Lowest subband of a wire with a stepped section with 150 meV barriers

In this cross-section the outer rectangles reach to infinity. The inner columns are 4, 4 and 8 nm wide, and the inner rows, from the top, 8, 5 and 4 nm high.

  1    2    3    4    5
  6   [7]   8    9   10
 11  [12] [13]  14   15
 16  [17] [18] [19]  20
 21   22   23   24   25

Brackets mark the well material, with V = 0 and effective mass m = 0.067. Elsewhere V = 150 meV and m = 0.084. Bound the lowest level E of −∇·c∇ + V in the plane, where c = (38.1/m) meV·nm². Where is the coarse lower bound's slack?

Bounds are rounded outwards (lower ones down, upper ones up). Gaps come from the printed bounds.

In meV and nm, c = 568.7 in the well and 453.6 outside. Motion along any one column or row costs at least that line's one-dimensional lowest level ε.

line | well widths | ε ≥
column 1, 6, 11, 16, 21 | no well | 150
column 2, 7, 12, 17, 22 | 17 nm | 12.2
column 3, 8, 13, 18, 23 | 9 nm | 31
column 4, 9, 14, 19, 24 | 4 nm | 75.2
column 5, 10, 15, 20, 25 | no well | 150
row 1, 2, 3, 4, 5 | no well | 150
row 6, 7, 8, 9, 10 | 4 nm | 75.2
row 11, 12, 13, 14, 15 | 8 nm | 36.1
row 16, 17, 18, 19, 20 | 16 nm | 13.4
row 21, 22, 23, 24, 25 | no well | 150

With ε as the potential along the other axis, and the smaller c throughout, the adiabatic bound is E ≥ 48.0 by columns and 48.7 by rows. Hard walls around an 8×9 nm rectangle give E ≤ 568.7×145π²/5184 ≤ 157.0, too high to show binding.

Hersch's method gives each shared border its own number p, and adds p∫ψ² over that border to the energy on one side and −p∫ψ² on the other, which changes nothing in total. Each rectangle then separates into intervals with these Robin coefficients at their ends (c∂ψ/∂n + pψ = 0), and E is at least the lowest rectangle's level. The table gives each interval's two coefficients and its ground state, with rounded constants and coordinates measured within the rectangle, and adds up the exact levels, each rounded down.

rectangle | x ends: ground state | y ends: ground state | level ≥
1 | (open, −112): exp(0.247x) | (−174, open): exp(−0.384y) | 150 − 27.7 − 66.8 = 55.5
2 | (112, 166): cos(0.353x − 0.61) | (−262, open): exp(−0.578y) | 150 + 56.6 − 151.4 = 55.2
3 | (−166, 120): cosh(0.372(4−x) + 0.89) | (−120, open): exp(−0.265y) | 150 − 62.9 − 31.8 = 55.3
4 | (−120, 156): sinh(0.264(8−x) + 1.0) | (−168, open): exp(−0.370y) | 150 − 31.6 − 62.3 = 56.1
5 | (−156, open): exp(−0.344x) | (−136, open): exp(−0.300y) | 150 − 53.7 − 40.8 = 55.5
6 | (open, −206): exp(0.454x) | (−46, 174): sinh(0.0456(8−y) + 0.12) | 150 − 93.6 − 1.0 = 55.4
7 | (206, 122): cos(0.343x − 0.81) | (−90, 262): sinh(0.142(8−y) + 0.32) | 66.8 − 11.5 = 55.3
8 | (−122, 156): sinh(0.260(4−x) + 0.98) | (−170, 120): cosh(0.375(8−y) + 0.88) | 150 − 30.7 − 63.9 = 55.4
9 | (−156, 176): sinh(0.344(8−x) + 1.4) | (−136, 168): sinh(0.299(8−y) + 1.1) | 150 − 53.7 − 40.7 = 55.6
10 | (−176, open): exp(−0.388x) | (−110, 136): sinh(0.241(8−y) + 1.1) | 150 − 68.3 − 26.5 = 55.2
11 | (open, −220): exp(0.485x) | (26, 46): cos(0.171y − 0.32) | 150 − 106.8 + 13.3 = 56.5
12 | (220, 0): cos(0.250(4−x)) | (26, 90): cos(0.188y − 0.24) | 35.3 + 20.0 = 55.3
13 | (0, 176): cos(0.232x) | (10, 170): cos(0.209y − 0.084) | 30.5 + 24.8 = 55.3
14 | (−176, 118): cosh(0.388(8−x) + 0.81) | (−110, 136): sinh(0.237(5−y) + 1.1) | 150 − 68.5 − 25.6 = 55.9
15 | (−118, open): exp(−0.260x) | (−168, 110): cosh(0.374(5−y) + 0.77) | 150 − 30.7 − 63.5 = 55.8
16 | (open, −224): exp(0.494x) | (146, −26): sin(0.187y + 0.53) | 150 − 110.7 + 15.8 = 55.1
17 | (224, −20): sin(0.224x + 0.52) | (226, −26): sin(0.216y + 0.50) | 28.6 + 26.5 = 55.1
18 | (20, 84): cos(0.201x − 0.17) | (222, −10): sin(0.238y + 0.55) | 23.0 + 32.0 = 55.0
19 | (−84, 262): sinh(0.127(8−x) + 0.28) | (208, 110): cos(0.337y − 0.83) | −9.3 + 64.5 = 55.2
20 | (−262, open): exp(−0.578x) | (114, 168): cos(0.355y − 0.62) | 150 − 151.4 + 57.2 = 55.8
21 | (open, −146): exp(0.322x) | (open, −146): exp(0.322y) | 150 − 47.0 − 47.0 = 56.0
22 | (146, −20): sin(0.200x + 0.56) | (open, −226): exp(0.498y) | 150 + 18.0 − 112.7 = 55.3
23 | (20, 40): cos(0.177x − 0.24) | (open, −222): exp(0.489y) | 150 + 14.1 − 108.7 = 55.4
24 | (−40, 172): sin(0.0406(8−x) + 0.11) | (open, −208): exp(0.459y) | 150 + 0.7 − 95.4 = 55.3
25 | (−172, open): exp(−0.379x) | (open, −114): exp(0.251y) | 150 − 65.3 − 28.7 = 56.0

Hence E ≥ 55.0, set by rectangle 18. Subdividing tightens this. Each row below uses the optimal p on its grid for the lower bound, and Rayleigh–Ritz with piecewise biquadratic functions for the upper one. Those end in exponential tails.

parts per inner side | per open side | numbers p | lower | upper | gap/upper | time
1 | 1 | 40 | 55.40 | 56.74 | 2.4% | 8 ms
2 | 2 | 180 | 55.91 | 56.32 | 0.73% | 20 ms
4 | 4 | 760 | 56.13 | 56.25 | 0.21% | 70 ms
8 | 8 | 3120 | 56.209 | 56.237 | 0.050% | 0.3 s
16 | 17 | 13284 | 56.2286 | 56.2354 | 0.012% | 1.3 s

Against 56.2354, the adiabatic 48.7 is 13% too low, Hersch's 55.0 is 2.2% too low, and the hard-wall value is 2.79 times as high.

With undivided rectangles, the best p makes all 25 levels equal, and their Lagrange multipliers act as probabilities. On the best trial state the 25 inequalities have a total slack of 56.2354 − 55.40 ≈ 0.84. The shares, uncertified, are:

rectangle | multiplier | trial probability | slack
13 | 21.7% | 21.4% | 14.8%
12 | 20.8% | 21.1% | 8.3%
18 | 16.0% | 16.2% | 7.6%
17 | 11.6% | 12.4% | 0.4%
19 | 8.0% | 7.1% | 11.8%
7 | 7.3% | 6.6% | 9.2%
14 | 3.3% | 3.5% | 25.5%
8 | 2.5% | 2.7% | 17.4%
11 | 2.1% | 2.2% | 0.3%
23 | 1.6% | 1.7% | 0.2%
16, 22 (each) | 1.1% | 1.2% | 0.2%
24 | 1.2% | 1.0% | 0.8%
6 | 1.1% | 1.0% | 0.6%
9 | 0.2% | 0.3% | 0.5%
21 | 0.2% | 0.2% | 1.0%
the other nine together | 0.2% | 0.2% | 1.2%